Second-order bounds on the number of promoted electrons in tropothione

Tropothione, C₇H₆S, is the planar ring C(S)–CH–CH–CH–CH–CH–CH, numbered 1 to 7 in that order, with S8 on C1. The ring atoms lie on a circle in the yz plane, with z pointing from its centre to C1 and numbers increasing from +z towards +y, and outside bonds are radial. Its bonds, and their symmetric copies, are C1–C2 = 1.45, C2–C3 = 1.37, C3–C4 = 1.43, C4–C5 = 1.37, C1–S8 = 1.68 and C–H = 1.09 Å. Ĥ is the Coulomb Hamiltonian of 8 π electrons (56 more are frozen) in 8 orbitals: π₁² π₂² π₃² π₄² of Hartree–Fock (RHF) in cc-pVDZ, and the 4 virtual π combinations closest to the STO-3G space. Its rounded integrals define a finite-basis problem, not the continuum one. Energies are in Eh, with totals counted from E(RHF) = −666.065 Eh. The Fock levels are π₁ −0.523, π₂ −0.423 (26% on C1), π₃ −0.406 (27% each on C3 and C6), π₄ −0.283 (49% on S8), π₅ 0.114 (32% on C1), π₆ 0.124 (24% each on C2 and C7), π₇ 0.384 (28% on C1) and π₈ 0.390 (26% each on C4 and C5). Percentages are uncertified weights of orbitals on atoms and, below, of vectors in excitations i → a of the RHF determinant (only the largest are listed).

ψ is the lowest of 900 ¹A₁ states (in C₂v), and A is the number of promoted electrons, the total occupation of the orbitals that RHF leaves empty. Operators are projected on these states. Enclose ⟨A⟩ in ψ with a width quadratic in the error of the trial states φ: configuration interaction truncated by excitation rank. A sharp floor under the second level may be used. Bounds are rounded outwards. Widths are taken from the printed bounds; other table entries, intermediate steps and diagnostics use unrounded values.

As exceptions, shares of the width and ratios quoted in the text come from the printed numbers. The bound s on the sine of φ's angle to ψ is rounded up.

The one-electron matrix of A has the rounded eigenvalues 0 (×4), 1 (×4). Filling the unrounded ones from either end with 4 pairs gives A₋ = 0 ≤ A ≤ A₊ = 8. The second ¹A₁ level (65% π₄ → π₅), rounded down, is β = 0.123. A verified Cholesky factorization of Ĥ − β plus a rank-one term proves that only ψ lies below it (this step needs the whole matrix, and is not timed below). Let E and a be the means in φ, r = (Ĥ − E)φ, σ = ‖r‖ and f = (A − a)φ. By Temple and Eckart, the sine of φ's angle to ψ is at most s = σ/√(σ² + (β − E)²).

For x ⊥ φ, subtracting [Ĥ, |x⟩⟨φ| − |φ⟩⟨x|] from A leaves ⟨A⟩ unchanged since ψ is an eigenstate (the hypervirial theorem). In φ, the mean becomes a′ = a − 2⟨r, x⟩ and the spread ρ = ‖f − Kx‖, where K is Ĥ − E projected off φ. Splitting ψ along and across φ then puts ⟨A⟩ between a′ ∓ 2sρ + s²(A∓ − a′ ∓ 2σ‖x‖), and solving Kx ≈ f removes the term linear in s.

CISDTQ5 has E = −0.0907 and σ = 0.01954, so s = 0.01954/√(0.01954² + 0.2137²) ≈ 0.0911. It has a = 0.2774, ‖f‖ = 0.7189 and ⟨r, f⟩ = 0. On f, K has mean 0.67027 and root mean square 0.72331, so the best multiple is x = (0.67027/0.72331²) f = 1.28 f, with ρ = 0.7189×√(1 − (0.67027/0.72331)²) ≈ 0.270. With x minimizing ρ among m vectors f, Kf, …:
m | ms | ρ | ‖x‖ | a′ | 2sρ | lower | upper
0 | – | 0.719 | 0 | 0.2774 | 0.131 | 0.14 | 0.48
1 | 4 | 0.270 | 0.921 | 0.2774 | 0.0492 | 0.22 | 0.40
2 | 16 | 0.181 | 1.09 | 0.2801 | 0.0329 | 0.24 | 0.38
4 | 26 | 0.0795 | 1.34 | 0.2792 | 0.0145 | 0.261 | 0.359
8 | 36 | 0.0128 | 1.47 | 0.2795 | 0.00232 | 0.274 | 0.347
16 | 48 | 0.000246 | 1.48 | 0.2795 | 4.48×10⁻⁵ | 0.276 | 0.344

At m = 8 the bounds are 0.2795 − 0.00232 − 0.00829×(0.279 + 0.058) and 0.2795 + 0.00232 + 0.00829×(7.721 + 0.058). The two terms in ρ are then 6.4% of the width, against 77% at m = 0. The last x is 16% π₄ → π₅, 11% RHF and 9.0% π₃ π₄ → π₅ π₆, and its largest contributions to a′ − a are 0.00020 (π₁ π₂² π₃ π₄² → π₅² π₆² π₇ π₈), 0.00016 (π₂² π₃² π₄² → π₅² π₆² π₇²) and 0.00012 (π₂² π₃² π₄² → π₅² π₆² π₈²).

Diagonalization gives 0.2799, from which these errors are counted. Each row uses the first m within 15% of its best width, and the last column divides its width by 0.280, the distance from RHF's 0 to the uncertified true 0.280 (A₋ or A₊ marks a bound no better than that):
φ | dimension | σ | s | error of a | of the last a′ | width at m = 0 | m used | lower | upper | relative width
RHF | 1 | 0.256 | 0.902 | −0.28 | −0.28 | 6.6 | 0 | A₋ | 6.6 | 24
CISD | 81 | 0.0997 | 0.437 | −0.071 | −0.027 | 2.3 | 2 | A₋ | 1.9 | 6.8
CISDT | 289 | 0.0946 | 0.416 | −0.058 | −0.021 | 2.1 | 4 | 0.1 | 1.7 | 5.7
CISDTQ | 611 | 0.0234 | 0.109 | −0.0040 | −0.00077 | 0.42 | 8 | 0.27 | 0.38 | 0.39
CISDTQ5 | 819 | 0.0195 | 0.0911 | −0.0025 | −0.00046 | 0.34 | 8 | 0.274 | 0.347 | 0.26
CISDTQ56 | 891 | 0.00258 | 0.0121 | −4.3×10⁻⁵ | −5.5×10⁻⁶ | 0.037 | 16 | 0.2798 | 0.2811 | 0.0046

For RHF the commutator gains less than 15%. From CISD to CISDTQ56, s falls 36-fold, the plain width 62-fold and the corrected one 1500-fold. Every other configuration has A ≥ 1, so the RHF determinant has a weight of at least 0.7189 in ψ. The largest changes of occupation from RHF are π₂ −0.064, π₃ −0.074, π₄ −0.100, π₅ +0.093 and π₆ +0.106 (uncertified).